Charge transfer with six strictly correlated electrons on 8 sites of a square lattice

A finite lattice model has six electrons, at most two per site. The sites are A (0,0), B (1,0), C (3,0), D (4,0), E (3,1), F (4,1), G (5,1), H (3,2):

  A B   C D
        E F G
        H

The gate-screened pair energy 120(1/r − 1/√(r² + 9)) is rounded to w = 82, 49, 27, 22, 13, 12, 10, 8, 6, 6, 3 at squared distances r² = 1, 2, 4, 5, 8, 9, 10, 13, 16, 17, 26. A pair on one site has w = 120. For 0 ≤ x ≤ 1 the mean occupations are ρ = A x, B 0.5, C 0.9, D 0.7, E 1.7 − x, F 0.9, G 0.5, H 0.8. A plan is a mixture of configurations (lists of occupied sites) with these means, and V(x) is the least mean repulsion of any plan.

The pair energies are
    A   B   C   D   E   F   G   H
A 120  82  12   6  10   6   3   8
B     120  27  12  22  10   6  13
C         120  82  82  49  22  27
D             120  49  82  49  22
E                 120  82  27  82
F                     120  82  49
G                         120  22
H                             120

Lower bounds. For a potential u on the sites, let c be the least of repulsion minus summed u over the 784 configurations. Averaging over a plan gives V(x) ≥ c + Σ u_i ρ_i(x), a line of slope u_A − u_E. Each u below is optimal at the stated x, and a configuration that attains c is in brackets.
1. At x = 0, u = (0, 49, 280, 270, 369, 334, 149, 206) has c = 803 − 1622 = −819 (ACDEEF) and Σuρ = 1632.7 − 369x, so V ≥ 813.7 − 369x.
2. At x = 1, u = (0, 37, 152, 166, 198, 196, 51, 92) has c = 487 − 643 = −156 (ABCDFH) and Σuρ = 883.6 − 198x, so V ≥ 727.6 − 198x.
3. Lines 1 and 2 cross at x ≈ 0.50, where u = (0, 42, 189, 179, 264, 238, 77, 121) has c = 644 − 987 = −343 (ABDEEF) and Σuρ = 1114.7 − 264x, so V ≥ 771.7 − 264x.
4. Lines 1 and 3 cross at x = 0.4, where u = (0, 42, 262, 248, 341, 311, 146, 194) has c = 632 − 1340 = −708 (ACCFFH) and Σuρ = 1518.2 − 341x, so V ≥ 810.2 − 341x.
5. Lines 2 and 3 cross at x ≈ 0.67, where u = (0, 39, 156, 168, 218, 214, 69, 110) has c = 494 − 712 = −218 (ABDEEG) and Σuρ = 963.2 − 218x, so V ≥ 745.2 − 218x.
6. Lines 1 and 4 cross at x ≈ 0.13, where u = (0, 42, 262, 248, 349, 311, 138, 194) has c = 803 − 1519 = −716 (ACDEEF) and Σuρ = 1527.8 − 349x, so V ≥ 811.8 − 349x.
7. Lines 3 and 5 cross at x ≈ 0.58, where u = (0, 39, 175, 168, 242, 219, 69, 110) has c = 644 − 910 = −266 (ABDEEF) and Σuρ = 1025.6 − 242x, so V ≥ 759.6 − 242x.
8. Lines 2 and 5 cross at x = 0.88, where u = (0, 41, 156, 166, 216, 210, 65, 110) has c = 517 − 727 = −210 (ABCFFH) and Σuρ = 953.8 − 216x, so V ≥ 743.8 − 216x.
9. Lines 1 and 6 cross at x ≈ 0.10, where u = (0, 49, 279, 269, 367, 332, 148, 205) has c = 803 − 1614 = −811 (ACDEEF) and Σuρ = 1624.6 − 367x, so V ≥ 813.6 − 367x.

Upper bounds. At both ends, and wherever the highest line changes, a plan attains it:
x = 0: 0.5 CDEEGH + 0.3 BCEFFH + 0.1 BCDEEF + 0.1 BDEEFF costs 0.5·824 + 0.3·753 + 0.1·852 + 0.1·906 = 813.7.
Lines 1 and 9, x = 0.1/2 = 0.05: 0.45 CDEEGH + 0.35 BCEFFH + 0.05 ACDEEF + 0.05 BCDEEF + 0.05 BDDEEF + 0.05 BDEEFG costs 0.45·824 + 0.35·753 + 0.05·803 + 0.05·852 + 0.05·842 + 0.05·721 = 795.25.
Lines 9 and 6, x = 1.8/18 = 0.1: 0.4 CDEEGH + 0.3 BCEFFH + 0.1 ACDEEF + 0.1 BCDEFH + 0.1 BDEEFG costs 0.4·824 + 0.3·753 + 0.1·803 + 0.1·690 + 0.1·721 = 776.9.
Lines 6 and 4, x = 1.6/8 = 0.2: 0.3 BCEFFH + 0.3 CDEEGH + 0.1 ACDEEG + 0.1 ACDEFH + 0.1 BCDEFH + 0.1 BDEEFG costs 0.3·753 + 0.3·824 + 0.1·630 + 0.1·648 + 0.1·690 + 0.1·721 = 742.
Lines 4 and 3, x = 38.5/77 = 0.5: 0.3 ACCFFH + 0.3 BDEEGH + 0.1 ACDEEG + 0.1 ACDEFH + 0.1 BCDEFH + 0.1 BDEEFG costs 0.3·632 + 0.3·604 + 0.1·630 + 0.1·648 + 0.1·690 + 0.1·721 = 639.7.
Lines 3 and 7, x = 12.1/22 = 0.55: 0.4 ACCFFH + 0.35 BDEEGH + 0.1 BDDEEG + 0.05 ABDEEF + 0.05 ACDEEG + 0.05 ACDEFH costs 0.4·632 + 0.35·604 + 0.1·662 + 0.05·644 + 0.05·630 + 0.05·648 = 626.5.
Lines 7 and 5, x = 14.4/24 = 0.6: 0.4 ACCFFH + 0.3 BDEEGH + 0.1 ABDEEG + 0.1 ACDEFH + 0.1 BDDEEG costs 0.4·632 + 0.3·604 + 0.1·494 + 0.1·648 + 0.1·662 = 614.4.
Lines 5 and 8, x = 1.4/2 = 0.7: 0.3 ACCFFH + 0.2 ABDEEG + 0.2 BDEEGH + 0.1 ACDEFH + 0.1 ACDEGH + 0.1 BCDFFH costs 0.3·632 + 0.2·494 + 0.2·604 + 0.1·648 + 0.1·503 + 0.1·683 = 592.6.
Lines 8 and 2, x = 16.2/18 = 0.9: 0.3 ACDEGH + 0.2 ABCFFH + 0.2 ABDEEG + 0.1 ACCFFH + 0.1 ACDEFH + 0.1 BCDFFH costs 0.3·503 + 0.2·517 + 0.2·494 + 0.1·632 + 0.1·648 + 0.1·683 = 549.4.
x = 1: 0.3 ABCFFH + 0.3 ACDEGH + 0.1 ABCDFH + 0.1 ABDEEG + 0.1 ACCFFH + 0.1 ADDEEG costs 0.3·517 + 0.3·503 + 0.1·487 + 0.1·494 + 0.1·632 + 0.1·623 = 529.6.
Mixing neighbouring plans attains it in between, so V is exact throughout. Its greatest sag below its end-to-end chord is 31.95, and relative to that the largest gap was 34% with 2 lines, 24% with 3, 13% with 4, 1.9% with 5, 1.8% with 6, 1.1% with 7 and 0.28% with 8.

At a kink two potentials are optimal, so their difference stops a combination of counts n from fluctuating:
x | slope | in every optimal plan
0.05 | −369 → −367 | n(AB) − n(EF) = −2
0.1 | −367 → −349 | 21n(A) + 14n(B) + 11n(G) + 10n(H) + 4n(C) + 3n(E) = 31, and also n(BCE) = 3
0.2 | −349 → −341 | n(G) − n(E) = −1
0.5 | −341 → −264 | 73n(AB) + 4n(DG) − 4n(E) = 73, and also n(AB) = 1
0.55 | −264 → −242 | 11n(A) + 8n(B) + 3n(G) − 3n(C) − 8n(F) − 11n(E) = −11
0.6 | −242 → −218 | 24n(E) + 19n(C) + 5n(F) = 48, and also n(CE) = 2
0.7 | −218 → −216 | n(B) − n(DE) − 2n(FG) = −4, and also n(ABH) = 2
0.9 | −216 → −198 | 9n(AD) + 7n(BC) + 2n(FG) = 27, and also n(ABCD) = 3
For any bias b between −341 and −264, V(x) − bx is least at x = 0.5.